Local energies for the three-state quantum Potts model on a triangle with a tail

The bonds ⟨ij⟩ are 1–2, 1–3, 2–3, 3–4. Each site has one of three colours. A bond with equal colours has energy J, and each change of one site's colour has amplitude −h. Enclose the lowest eigenvalue E₀ for
  (a) J = 6; h = 1
  (b) J = 3; h = 1

Bounds are rounded outwards (lower ones down, upper ones up). Percentages come from the rounded numbers as printed.

(a) No off-diagonal element is positive, so by Perron–Frobenius some ground state is nonnegative and has every symmetry. Up to the site permutation (1 2), and renaming the colours, the amplitudes (with their weights) are ψ₁ on AAAA (3), ψ₂ on AAAB (6), ψ₃ on AABA (6), ψ₄ on AABB (6), ψ₅ on AABC (6), ψ₆ on ABAA (12), ψ₇ on ABAB (12), ψ₈ on ABAC (12), ψ₉ on ABCA (12), ψ₁₀ on ABCC (6). The weight w counts the configurations that share an amplitude. H is symmetric for the squared norm Σ wψ², and ⟨H⟩ = Σ wψ(Hψ)/Σ wψ². On the amplitudes, H acts as
  (Hψ)₁ = 24ψ₁ − 2ψ₂ − 2ψ₃ − 4ψ₆
  (Hψ)₂ = −ψ₁ + 17ψ₂ − ψ₄ − ψ₅ − 2ψ₇ − 2ψ₈
  (Hψ)₃ = −ψ₁ + 5ψ₃ − ψ₄ − ψ₅ − 2ψ₇ − 2ψ₉
  (Hψ)₄ = −ψ₂ − ψ₃ + 12ψ₄ − 2ψ₅ − 2ψ₆ − 2ψ₁₀
  (Hψ)₅ = −ψ₂ − ψ₃ − 2ψ₄ + 6ψ₅ − 2ψ₈ − 2ψ₉
  (Hψ)₆ = −ψ₁ − ψ₄ + 11ψ₆ − 2ψ₇ − ψ₈ − ψ₉ − ψ₁₀
  (Hψ)₇ = −ψ₂ − ψ₃ − 2ψ₆ + 6ψ₇ − 2ψ₈ − 2ψ₉
  (Hψ)₈ = −ψ₂ − ψ₅ − ψ₆ − 2ψ₇ + 5ψ₈ − ψ₉ − ψ₁₀
  (Hψ)₉ = −ψ₃ − ψ₅ − ψ₆ − 2ψ₇ − ψ₈ − ψ₉ − ψ₁₀
  (Hψ)₁₀ = −2ψ₄ − 2ψ₆ − 2ψ₈ − 2ψ₉ + 6ψ₁₀
The row sums are 16, 10, −2, 4, −2, 4, −2, −2, −8, −2, so E₀ ≥ −8 (Gershgorin).

For any positive ψ, the lowest level is a weighted average of the entry-by-entry ratios Hψ/ψ, as the overlap of ψ with that nonnegative ground state shows. So the least ratio is a lower bound (Barta), while ⟨H⟩ is an upper bound. ψ = (1, 1, 2, 1, 2, 1, 2, 2, 5, 2) gives Hψ = (14, 5, −8, −1, −7, −4, −7, −5, −18, −6), with ratios 14, 5, −4, −1, −3.5, −4, −3.5, −2.5, −3.6, −3. The least gives E₀ ≥ −4, and ⟨H⟩ = (42 + 30 − 96 − 6 − 84 − 48 − 168 − 120 − 1080 − 72)/(3 + 6 + 24 + 6 + 24 + 12 + 48 + 48 + 300 + 24) = −178/55 ≤ −3.2363.

ψ = (2, 3, 9, 4, 8, 4, 8, 7, 20, 8) gives Hψ = (8, 7, −25, −4, −26, −13, −26, −24, −72, −22), with ratios of about 4, 2.33, −2.78, −1, −3.25, −3.25, −3.25, −3.43, −3.6, −2.75. The least gives E₀ ≥ −18/5 = −3.6, and ⟨H⟩ = (48 + 126 − 1350 − 96 − 1248 − 624 − 2496 − 2016 − 17280 − 1056)/(12 + 54 + 486 + 96 + 384 + 192 + 768 + 588 + 4800 + 384) = −2166/647 ≤ −3.3477.

Hence −3.6 ≤ E₀ ≤ −3.3477, a gap of 7.5% of the trial energy's depth below the best unsymmetrized configuration (at 0). Numerically (uncertified) E₀ ≈ −3.3826, so the lower bound has 86% of the slack.

(b) Now
  (Hψ)₁ = 12ψ₁ − 2ψ₂ − 2ψ₃ − 4ψ₆
  (Hψ)₂ = −ψ₁ + 8ψ₂ − ψ₄ − ψ₅ − 2ψ₇ − 2ψ₈
  (Hψ)₃ = −ψ₁ + 2ψ₃ − ψ₄ − ψ₅ − 2ψ₇ − 2ψ₉
  (Hψ)₄ = −ψ₂ − ψ₃ + 6ψ₄ − 2ψ₅ − 2ψ₆ − 2ψ₁₀
  (Hψ)₅ = −ψ₂ − ψ₃ − 2ψ₄ + 3ψ₅ − 2ψ₈ − 2ψ₉
  (Hψ)₆ = −ψ₁ − ψ₄ + 5ψ₆ − 2ψ₇ − ψ₈ − ψ₉ − ψ₁₀
  (Hψ)₇ = −ψ₂ − ψ₃ − 2ψ₆ + 3ψ₇ − 2ψ₈ − 2ψ₉
  (Hψ)₈ = −ψ₂ − ψ₅ − ψ₆ − 2ψ₇ + 2ψ₈ − ψ₉ − ψ₁₀
  (Hψ)₉ = −ψ₃ − ψ₅ − ψ₆ − 2ψ₇ − ψ₈ − ψ₉ − ψ₁₀
  (Hψ)₁₀ = −2ψ₄ − 2ψ₆ − 2ψ₈ − 2ψ₉ + 3ψ₁₀
The row sums are 4, 1, −5, −2, −5, −2, −5, −5, −8, −5, so E₀ ≥ −8.

ψ = (2, 2, 4, 3, 4, 3, 4, 4, 6, 4) gives Hψ = (0, −9, −21, −10, −20, −12, −20, −19, −33, −20), with ratios of about 0, −4.5, −5.25, −3.33, −5, −4, −5, −4.75, −5.5, −5. The least gives E₀ ≥ −11/2 = −5.5, and ⟨H⟩ = (−108 − 504 − 180 − 480 − 432 − 960 − 912 − 2376 − 480)/(12 + 24 + 96 + 54 + 96 + 108 + 192 + 192 + 432 + 96) = −1072/217 ≤ −4.9400.

ψ = (4, 5, 11, 7, 11, 7, 11, 10, 17, 10) gives Hψ = (−12, −24, −56, −30, −51, −35, −51, −52, −88, −52), with ratios of about −3, −4.8, −5.09, −4.29, −4.64, −5, −4.64, −5.2, −5.18, −5.2. The least gives E₀ ≥ −26/5 = −5.2, and ⟨H⟩ = (−144 − 720 − 3696 − 1260 − 3366 − 2940 − 6732 − 6240 − 17952 − 3120)/(48 + 150 + 726 + 294 + 726 + 588 + 1452 + 1200 + 3468 + 600) = −2565/514 ≤ −4.9902.

Hence −5.2 ≤ E₀ ≤ −4.9902, a gap of 4.2% of the trial energy's depth below the best unsymmetrized configuration (at 0). Numerically E₀ ≈ −4.9996, so the lower bound has 96% of the slack.